Extinction rate of a population with infection and coalescence

Each site of an infinite chain is empty (0) or holds a particle (1). Strings of adjacent sites change as follows:
1 → 0 at rate 1
10 → 11 and 01 → 11 at rate 0.5 each
11 → 10 and 11 → 01 at rate 1 each
Bound the gap α above the empty state: the supremum of the rates at which the mean particle number decays exponentially from every finite start.

Bounds are rounded outwards (lower ones down, upper ones up). The percentage width comes from the printed bounds.

Let [w] count the occurrences of a pattern w, with * for any site, and let a prime denote the expected rate of change. Empty sites can be eliminated, as in [10] = [1] − [11]. Then
[1]′ = −3[11]
[11]′ = [1] − 5[11] + [1*1] − 3[111]
[1*1]′ = [11] − 2[1*1] − 3[111] + [1**1] − 1.5[1*11] − 1.5[11*1]
[111]′ = [11] + [1*1] − 9[111] + 0.5[1*11] + 0.5[11*1] − 3[1111]

Lower bounds. These equations need not close. It is enough to find a combination F, at least a multiple of the particle number, with F′ ≤ −γF in every finite configuration; then α ≥ γ.
- F = [1] has F′ = −3[11]. On the configurations 1, 11, 101, 111, 1001, 1011, 1101, 1111, −F′/F is 0, 1.50, 0, 2.00, 0, 1.00, 1.00, 2.25. In general −F′ = 3[11] ≥ 0, which does not show decay.
- F = 20[1] − 9[11] = 11[1] + 9[01] has F′ = −9[1] − 15[11] − 9[1*1] + 27[111]. On the configurations 1, 11, 101, 111, 1001, 1011, 1101, 1111, −F′/F is 0.45, 1.06, 0.68, 0.93, 0.45, 1.00, 1.00, 0.85. In general −F′ − 0.45F = 1.05[11] + 18[011] + 9[101] ≥ 0, so α ≥ 0.45.
- F = 100[1] − 66[11] − 8[1*1] + 23[111] = 49[1] + 28[01] + 8[001] + 15[010] has F′ = −66[1] + 45[11] − 27[1*1] + 15[111] − 8[1**1] + 23.5[1*11] + 23.5[11*1] − 69[1111]. On the configurations 1, 11, 101, 111, 1001, 1011, 1101, 1111, −F′/F is 0.66, 0.65, 0.83, 0.66, 0.70, 0.73, 0.73, 0.79. In general −F′ − 0.64F = 0.62[1] + 1.38[010] + 1.12[101] + 1.02[111] + 15.5[0101] + 8[1001] + 15.5[1010] + 30[1111] ≥ 0, so α ≥ 0.64.

Upper bounds. Ending the process once its particles span more than 3 sites only speeds the decay. The shapes 1, 11, 101, 111 then have the generator G = [[−2,1,0,0], [4,−5,0,1], [2,0,−4,1], [0,4,3,−8]]. The vector f = (20, 24, 19, 21) has −Gf = (16, 19, 15, 15) ≤ 0.800f, so α ≤ 0.800. Widths 2, 4, 6, 9, 12 with f optimized give 1.00, 0.725, 0.6842, 0.67563, 0.674957 (the last in 4 s).

An F with F′ ≥ −γF likewise gives α ≤ γ. Linear programs over the patterns up to each length, verified in integers, give:
length | α ≥ | α ≤ | seconds
1 | none | 3.00 | 0.2
2 | 0.458 | 1.27 | 0.2
3 | 0.657 | 0.839 | 0.2
4 | 0.6718 | 0.728 | 0.2
5 | 0.67452 | 0.695 | 0.3
6 | 0.67484 | 0.6829 | 0.4
8 | 0.674890 | 0.6763 | 7

So 0.674890 ≤ α ≤ 0.674957, a width of 0.0099% of the upper bound. Of the lengths tried, 2 is the first to prove exponential extinction.